Choosing moments to bound the energy of 1,2,4-triazine in the Pariser–Parr–Pople model

The molecule is C₃H₃N₃, with the SMILES c1cnncn1. Its six heavy atoms, numbered in that order, have one π orbital each, and the six bonds are 1–2–3–4–5–6 and 1–6. The Hamiltonian is H = −t Σ hᵢⱼ + Σ εᵢnᵢ + U Σ nᵢ↑nᵢ↓ + Σ Vᵢⱼ(nᵢ − 1)(nⱼ − 1), where hᵢⱼ = Σσ (c†ᵢσ cⱼσ + h.c.) hops along a bond. Here t = 2.4 eV and U = 8 eV. The site energy εᵢ is −2 eV on nitrogens 3, 4 and 6, and 0 elsewhere. The geometry is idealized as flat, with bonds of 1.4 Å and regular rings. The last sum has each pair of atoms once. At r Å apart, Vᵢⱼ is the screened form U/(2√(1 + 0.6117r²)) rounded to 0.01 eV, which at the shortest distances gives 2.70 eV at 1.40 Å, 1.87 eV at 2.42 Å and 1.66 eV at 2.80 Å.

E₀ is the lowest energy of this finite lattice model with six π electrons. Which of 10 families of constraints raise a lower bound on it most cheaply?

Bounds are rounded outwards (lower ones down, upper ones up, after a tiny safety margin that can shift even round values). Unless stated otherwise, gaps and percentages come from the printed numbers.

The Hückel levels are −5.991, −4.011, −2.894, 0.894, 2.011 and 3.991 eV, so six free electrons close a shell below a gap of 3.788 eV, at a total of −25.79 eV. With the interaction, the best determinant found gives E₀ ≤ −17.4529 eV, and a Lanczos vector of spin 0 over 400 determinants gives E₀ ≤ −18.6257 eV. Their difference, 1.1728 eV, serves as the correlation energy.

A ground state makes the matrix ⟨A†B⟩ positive semidefinite for A, B in any list of operators, and has ⟨A†(Σnᵢ − 6)⟩ = 0, so the least ⟨H⟩ under these conditions is a lower bound. The first list has 1, cᵢσ, nᵢ, nᵢ↑nᵢ↓, cᵢ↑cᵢ↓, the spins Sᵢ and their adjoints. Averaging over spin rotations leaves 117 unknown moments, and the bound is −25.2001 eV. No state has the optimal moments found. They make atom 1 empty, single and double with probabilities p₀ = 0.000, p₁ = 1.000 and p₂ = 0.000, for which Cauchy–Schwarz limits √(⟨h₁₂⟩² + ⟨h₁₆⟩²) to √(8p₁)(√p₀ + √p₂) = 0.00, yet they have √(1.333² + 1.333²) = 1.89.

At atom 1 the equations of motion are
  [c₁↑, H] = −2.4c₂↑ − 2.4c₆↑ + 8n₁↓c₁↑ + φc₁↑,
  [n₁↓c₁↑, H] = 8n₁↓c₁↑ + φn₁↓c₁↑ − 2.4(n₁↓c₂↑ − S⁻₁c₂↓ + c†₂↓c₁↑c₁↓) − 2.4(n₁↓c₆↑ − S⁻₁c₆↓ + c†₆↓c₁↑c₁↓),
where φ = 2.7(n₂ − 1) + 2.7(n₆ − 1) + 1.87(n₃ − 1) + 1.87(n₅ − 1) + … is the potential of the other atoms.
They suggest some of these 10 candidates, each taken together with adjoints, spin-rotated images and i ↔ j:
- Hubbard operators: nᵢ↓cᵢ↑ on the 6 atoms
- hops: Σσ c†ᵢσ cⱼσ on the 6 bonds
- triplet pairs: cᵢ↑cⱼ↑ on the 6 bonds
- spin-dressed electrons: Sᶻᵢcⱼ↑ + S⁻ᵢcⱼ↓ on the 6 bonds
- charge-dressed electrons: nᵢcⱼ↑ on the 6 bonds
- pair-dressed holes: c†ⱼ↓cᵢ↑cᵢ↓ on the 6 bonds
- electron triples: cᵢ↑cᵢ↓cⱼ↑ on the 6 bonds
- exchange operators: Sᵢ·Sⱼ on the 6 bonds
- distant spin dressings: Sᶻᵢcₖ↑ + S⁻ᵢcₖ↓ on the 6 pairs i, k two bonds apart
- three-site density matrices: ρ ⪰ 0 on the 6 connected triples

Each round tries every candidate left. The table gives the share of the remaining gap that it closes, and in brackets the moments that it adds. Of those that close at least 2% and a third of the round's largest share, the best per added moment is kept. A row ends when its family is kept. We stop after six rounds. Figures for sets whose bounds aren't printed use unrounded values.

candidate | round 1 | round 2 | round 3 | round 4 | round 5 | round 6
Hubbard operators | 81% (45)
hops | 42% (90) | 21% (78) | 0% (66) | 7% (60) | 0% (54) | 0.2% (42)
triplet pairs | 0% (15) | 0% (15) | 0% (15) | 0% (9) | 0% (9) | 0% (9)
spin-dressed electrons | 0% (120) | 20% (150) | 42% (228)
charge-dressed electrons | 51% (120) | 57% (150)
pair-dressed holes | 44% (108) | 4% (144) | 34% (228) | 45% (300)
electron triples | 0% (90) | 5% (78) | 0.1% (66) | 0% (66) | 0% (36) | 0% (36)
exchange operators | 0% (63) | 0% (63) | 0% (63) | 0% (51) | 0% (51) | 0% (51)
distant spin dressings | 0% (120) | 6% (138) | 9% (234) | 32% (276) | 40% (330)
three-site density matrices | 75% (444) | 40% (408) | 19% (342) | 25% (270) | 15% (198) | 24% (186)

round | added | moments | largest block | seconds for the kept set | E₀ ≥ | gap/correlation energy
1 | Hubbard operators | 162 | 12 | 0.05 | −19.8477 | 104%
2 | charge-dressed electrons | 312 | 24 | 0.2 | −19.1500 | 45%
3 | spin-dressed electrons | 540 | 36 | 0.6 | −18.9300 | 26%
4 | pair-dressed holes | 840 | 48 | 1.2 | −18.7940 | 14%
5 | distant spin dressings | 1170 | 60 | 2.4 | −18.7272 | 8.7%
6 | three-site density matrices | 1356 | 60 | 3.1 | −18.7033 | 6.6%

The spin-dressed electrons work together with the Hubbard operators: they raise the bound by under 0.001 eV in round 1, but by 0.244 eV in round 2. Once the Hubbard operators are in, the gain from three-site density matrices falls from 4.917 eV to 0.488 eV. Leaving one family out of the final set multiplies its gap by 3.4 (Hubbard operators), 3.9 (charge-dressed electrons), 2.3 (spin-dressed electrons), 2.0 (pair-dressed holes), 1.83 (distant spin dressings) and 1.31 (three-site density matrices).

Here are some uncertified moments of the optima found, beside the trial state's. Spin correlations are left out where the energy needn't fix them yet.

moment | round 1 | round 2 | round 6 | trial state
⟨n₁⟩ | 0.904 | 0.905 | 0.899 | 0.898
⟨n₂⟩ | 0.918 | 0.924 | 0.923 | 0.922
⟨n₃⟩ | 1.082 | 1.076 | 1.077 | 1.078
⟨n₄⟩ | 1.095 | 1.095 | 1.101 | 1.102
⟨n₅⟩ | 0.866 | 0.871 | 0.866 | 0.866
⟨n₁↑n₁↓⟩ | 0.115 | 0.114 | 0.125 | 0.128
⟨n₂↑n₂↓⟩ | 0.122 | 0.122 | 0.135 | 0.138
⟨n₃↑n₃↓⟩ | 0.203 | 0.198 | 0.213 | 0.216
⟨n₄↑n₄↓⟩ | 0.211 | 0.209 | 0.226 | 0.229
⟨n₅↑n₅↓⟩ | 0.102 | 0.101 | 0.113 | 0.115
⟨h₁₂⟩ | 1.220 | 1.199 | 1.198 | 1.201
⟨h₁₆⟩ | 1.253 | 1.241 | 1.257 | 1.261
⟨h₂₃⟩ | 1.265 | 1.256 | 1.275 | 1.279
⟨h₃₄⟩ | 1.220 | 1.199 | 1.198 | 1.201
⟨h₄₅⟩ | 1.253 | 1.241 | 1.257 | 1.261
⟨S₁·S₂⟩ | – | – | −0.237 | −0.231
⟨S₁·S₆⟩ | – | – | −0.258 | −0.253
⟨S₂·S₃⟩ | – | – | −0.267 | −0.261
⟨S₃·S₄⟩ | – | – | −0.237 | −0.231

The mean occupations per one-electron orbital, each rounded on its own, are:

level | round 1 | round 2 | round 6 | trial state
−5.991 | 1.969 | 1.959 | 1.952 | 1.952
−4.011 | 1.920 | 1.901 | 1.910 | 1.915
−2.894 | 1.866 | 1.857 | 1.896 | 1.904
0.894 | 0.134 | 0.143 | 0.104 | 0.096
2.011 | 0.080 | 0.099 | 0.090 | 0.084
3.991 | 0.031 | 0.041 | 0.048 | 0.048

With the multipliers checked in interval arithmetic, the families kept give −18.7033 ≤ E₀ ≤ −18.6257 eV.